Three lower bounds compared for a linear-plus-quadratic potential in three dimensions

(a) A particle in three dimensions has H = −∇² + V with V = r²/2 − r/2 (ħ²/2m = 1). E₀ is its lowest energy. Bound E₀ by a solvable potential, by a factorization and by Temple's inequality.
(b) As in (a), with V = 2r² − r/2.

Bounds are rounded outwards (lower ones down, upper ones up). Gaps, percentages and ratios of misses come from the rounded numbers as printed.

(a) The ground state has no node, so work among radial states. Here ∇²ψ = ψ″ + 2ψ′/r, with weight r².

The harmonic potential V₀ = 9r²/25 has levels eₙ = (3/5)(4n + 3). Since
  V − V₀ + 25/56 = 7r²/50 − r/2 + 25/56 = (7/50)(r − 25/14)² ≥ 0
min–max gives E₀ ≥ 9/5 − 25/56 = 379/280.

For real W(r), integrating ‖ψ′ + Wψ‖² by parts gives H = A†A + U, with A = d/dr + W and U = V + div W − W², where div W = W′ + 2W/r (it is enough to treat ψ that vanish near r = 0). As A†A ≥ 0, E₀ ≥ inf U, and a number lies under U if the difference can be written with no negative term. With W = kr + b + a/r, U = (1/2 − k²)r² − (2bk + 1/2)r − 2ak − b² + 3k + (2b − 2ab)/r + (a − a²)/r², and inf U is largest near a = 0.0526, b = −0.140 and k = 0.656. For W = 13r/20 − 21/160 + 1/(20r),
  div W = 39/20 − 21/(80r) + 1/(20r²) and W² = 169r²/400 − 273r/1600 + 421/5120 − 21/(1600r) + 1/(400r²)
  U = 31r²/400 − 527r/1600 + 9563/5120 − 399/(1600r) + 19/(400r²)
  r²(U − 7/5) = 31r⁴/400 − 527r³/1600 + 479r²/1024 − 399r/1600 + 19/400 = (31/400)(r² − 17r/8 + 3/4)² + (1/640)(r − 3/4)² + 31/10240 ≥ 0
so E₀ ≥ 7/5 = 1.4.

Let E₁ be the next level in this sector. With the same comparison to V₀ = 9r²/25, min–max gives E₁ ≥ 21/5 − 25/56 = 1051/280 > 11/3. If E₁ ≥ ρ, then (H − E₀)(H − ρ) ≥ 0, so a state of mean energy η < ρ and variance σ² gives Temple's bounds η − σ²/(ρ − η) ≤ E₀ ≤ η.

For ψ = (1 + 3r/2)φ with φ = e^(−3r/2), (H − 2)ψ = (3r³/4 − r²/4 − 55r/8 + 19/4)φ. Averaging over the normalized φ², ⟨rⁿ⁺¹⟩/⟨rⁿ⟩ = (n + 3)/3, so ⟨r⟩ = 1, ⟨r²⟩ = 4/3, ⟨r³⟩ = 20/9, ⟨r⁴⟩ = 40/9, ⟨r⁵⟩ = 280/27 and ⟨r⁶⟩ = 2240/81. Then
  ‖ψ‖² = ⟨9r²/4 + 3r + 1⟩ = 3 + 3 + 1 = 7
  (ψ, (H − 2)ψ) = ⟨9r⁴/8 + 3r³/8 − 169r²/16 + r/4 + 19/4⟩ = 5 + 5/6 − 169/12 + 1/4 + 19/4 = −13/4
  ‖(H − 2)ψ‖² = ⟨9r⁶/16 − 3r⁵/8 − 41r⁴/4 + 169r³/16 + 2873r²/64 − 1045r/16 + 361/16⟩ = 140/9 − 35/9 − 410/9 + 845/36 + 2873/48 − 1045/16 + 361/16 = 107/16
so η = 2 + (−13/4)/7 = 43/28 and σ² = (107/16)/7 − (13/28)² = 145/196. Thus E₀ ≥ 43/28 − (145/196)/(11/3 − 43/28) = 851/716 > 1.188.

So 1.400 ≤ E₀ ≤ 1.536, a gap of 8.8% of the zero-point energy (1.55). Numerically (uncertified) E₀ ≈ 1.4205. On the same scale the lower bounds 1.353, 1.400 and 1.188 miss it by 4.4%, 1.3% and 15%, and the upper by 7.5%. Here the factorization comes 0.0675/0.0205 ≈ 3.3 times closer than the solvable potential.

(b) The harmonic potential V₀ = 16r²/9 has levels eₙ = (4/3)(4n + 3). Since
  V − V₀ + 9/32 = 2r²/9 − r/2 + 9/32 = (2/9)(r − 9/8)² ≥ 0
min–max gives E₀ ≥ 4 − 9/32 = 119/32.

With W = kr + b + a/r, U = (2 − k²)r² − (2bk + 1/2)r − 2ak − b² + 3k + (2b − 2ab)/r + (a − a²)/r², and inf U is largest near a = 0.0156, b = −0.0625 and k = 1.37. For W = 11r/8 − 1/16 + 1/(64r),
  div W = 33/8 − 1/(8r) + 1/(64r²) and W² = 121r²/64 − 11r/64 + 3/64 − 1/(512r) + 1/(4096r²)
  U = 7r²/64 − 21r/64 + 261/64 − 63/(512r) + 63/(4096r²)
  r²(U − 15/4) = 7r⁴/64 − 21r³/64 + 21r²/64 − 63r/512 + 63/4096 = (7/64)(r² − 3r/2 + 3/8)² ≥ 0
so E₀ ≥ 15/4 = 3.75.

With the same comparison to V₀ = 16r²/9, min–max gives E₁ ≥ 28/3 − 9/32 = 869/96 > 9.

For ψ = (1 + 2r)φ with φ = e^(−2r), (H − 4)ψ = (4r³ + r² − 33r/2 + 8)φ. Averaging over the normalized φ², ⟨rⁿ⁺¹⟩/⟨rⁿ⟩ = (n + 3)/4, so ⟨r⟩ = 3/4, ⟨r²⟩ = 3/4, ⟨r³⟩ = 15/16, ⟨r⁴⟩ = 45/32, ⟨r⁵⟩ = 315/128 and ⟨r⁶⟩ = 315/64. Then
  ‖ψ‖² = ⟨4r² + 4r + 1⟩ = 3 + 3 + 1 = 7
  (ψ, (H − 4)ψ) = ⟨8r⁴ + 6r³ − 32r² − r/2 + 8⟩ = 45/4 + 45/8 − 24 − 3/8 + 8 = 1/2
  ‖(H − 4)ψ‖² = ⟨16r⁶ + 8r⁵ − 131r⁴ + 31r³ + 1153r²/4 − 264r + 64⟩ = 315/4 + 315/16 − 5895/32 + 465/16 + 3459/16 − 198 + 64 = 815/32
so η = 4 + (1/2)/7 = 57/14 and σ² = (815/32)/7 − (1/14)² = 5697/1568. Thus E₀ ≥ 57/14 − (5697/1568)/(9 − 57/14) = 1227/368 > 3.334.

So 3.750 ≤ E₀ ≤ 4.072, a gap of 8.5% of the zero-point energy (3.79). Numerically (uncertified) E₀ ≈ 3.7612. On the same scale the lower bounds 3.718, 3.750 and 3.334 miss it by 1.1%, 0.30% and 11%, and the upper by 8.2%. Here the factorization comes 0.0432/0.0112 ≈ 3.9 times closer than the solvable potential.